Two coupled potential curves

(a) A particle on the line with two internal states has H = −d²/dx² + [[V₁, C], [C, V₂]] (ħ²/2m = 1), with V₁ = 4x² + 2x, V₂ = 9x² − 2x + 4 and C = x/2. Enclose its lowest energy E₀.
(b) As in (a), with C = 3x.
(c) As in (a), with C = 5x.

Bounds are rounded outwards (lower ones down, upper ones up). Gaps and percentages come from the rounded numbers as printed.

(a) Each channel obeys −d²/dx² ≥ W′ − W² with a W of its own. So with Uᵢ = Vᵢ + Wᵢ′ − Wᵢ², H ≥ E if U₁ > E and (U₁ − E)(U₂ − E) ≥ C² everywhere.

Take W₁ = 2x + 1/2 and W₂ = 3x/2, and E = 17/10. Then
  U₁ − E = 1/20
  U₂ − E = 27x²/4 − 2x + 19/5
  (U₁ − E)(U₂ − E) − C² = 7x²/80 − x/10 + 19/100 = (7/80)(x − 4/7)² + 113/700
so E₀ ≥ 17/10 = 1.7.

Upper bound. Put exp(−a(x − bᵢ)²/2) in channel i, with overlap exp(−a(b₁ − b₂)²/4). For a = 2, b₁ = −1/4 and b₂ = 0, the channels' energies are 1 + 1 − 1/4 = 7/4 and 1 + 9/4 + 4 = 29/4, and their coupling is −e^(−1/32)/16. So E₀ ≤ 9/2 − √((11/4)² + e^(−1/16)/256) < 1.7494.

So 1.7000 ≤ E₀ ≤ 1.7494, a gap of 2.5% of the height above the lower adiabatic curve's minimum (2.00). Numerically (uncertified) E₀ ≈ 1.74397. On the same scale the lower bound misses it by 2.2%, and the upper by 0.27%.

(b) Take W₁ = W₂ = 5x/3 + 1/2, and E = 6/5. Then
  U₁ − E = 11x²/9 + x/3 + 13/60 = (11/9)(x + 3/22)² + 32/165
  U₂ − E = 56x²/9 − 11x/3 + 253/60
  (U₁ − E)(U₂ − E) − C² = 616x⁴/81 − 65x³/27 − 2009x²/540 + 11x/18 + 3289/3600 = (x + 1/2)²[(616/81)(x − 811/1232)² + 95083/997920] + (x − 56/405)² + 3071/65610
so E₀ ≥ 6/5 = 1.2.

Take W₁ = 7x/4 + 1/2 and W₂ = 3x/2 + 1/4, and E = 5/4. Then
  U₁ − E = 15x²/16 + x/4 + 1/4 = (1/16)(x + 2)² + 7x²/8
  U₂ − E = 27x²/4 − 11x/4 + 67/16
  (U₁ − E)(U₂ − E) − C² = 405x⁴/64 − 57x³/64 − 1043x²/256 + 23x/64 + 67/64 = (405/64)(x² − 19x/270 − 1/3)² + (1/352)(x + 11)² + 437x²/3960
so E₀ ≥ 5/4 = 1.25.

For a = 2, b₁ = −1/2 and b₂ = −1, the channels' energies are 1 + 1 = 2 and 1 + 9/4 + 15 = 73/4, and their coupling is −9e^(−1/8)/4. So E₀ ≤ 81/8 − √((65/8)² + 81e^(−1/4)/16) < 1.77.

So 1.25 ≤ E₀ ≤ 1.77, a gap of 27% of the height above the lower adiabatic curve's minimum (1.92). Numerically (uncertified) E₀ ≈ 1.528. On the same scale the lower bounds 1.20 and 1.25 miss it by 17% and 14%, and the upper by 13%.

(c) Take W₁ = W₂ = 3x/2 + 1/2, and E = 1/5. Then
  U₁ − E = 7x²/4 + x/2 + 21/20 = (7/4)(x + 1/7)² + 71/70
  U₂ − E = 27x²/4 − 7x/2 + 101/20
  (U₁ − E)(U₂ − E) − C² = 189x⁴/16 − 11x³/4 − 433x²/40 − 23x/20 + 2121/400 = (189/16)(x² − 22x/189 − 3/5)² + (28/15)(x − 3/4)² + 2501x²/1890
so E₀ ≥ 1/5 = 0.2.

Take W₁ = 3x/2 + 1/2 and W₂ = x, and E = 1/3. Then
  U₁ − E = 7x²/4 + x/2 + 11/12 = (7/4)(x + 1/7)² + 37/42
  U₂ − E = 8x² − 2x + 14/3
  (U₁ − E)(U₂ − E) − C² = 14x⁴ + x³/2 − 21x²/2 + x/2 + 77/18 = (x + 5/8)²[14(x − 17/28)² + 13/224] + (1/16)(x + 79/16)² + 26377/36864
so E₀ ≥ 1/3 > 0.33.

For a = 2, b₁ = −1/2 and b₂ = −1/2, the channels' energies are 1 + 1 = 2 and 1 + 9/4 + 29/4 = 21/2, and their coupling is −5/2. So E₀ ≤ 25/4 − √((17/4)² + 25/4) = 25/4 − √389/4 < 1.32.

So 0.33 ≤ E₀ ≤ 1.32, a gap of 52% of the height above the lower adiabatic curve's minimum (1.89). Numerically (uncertified) E₀ ≈ 1.110. On the same scale the lower bounds 0.20 and 0.33 miss it by 48% and 41%, and the upper by 11%.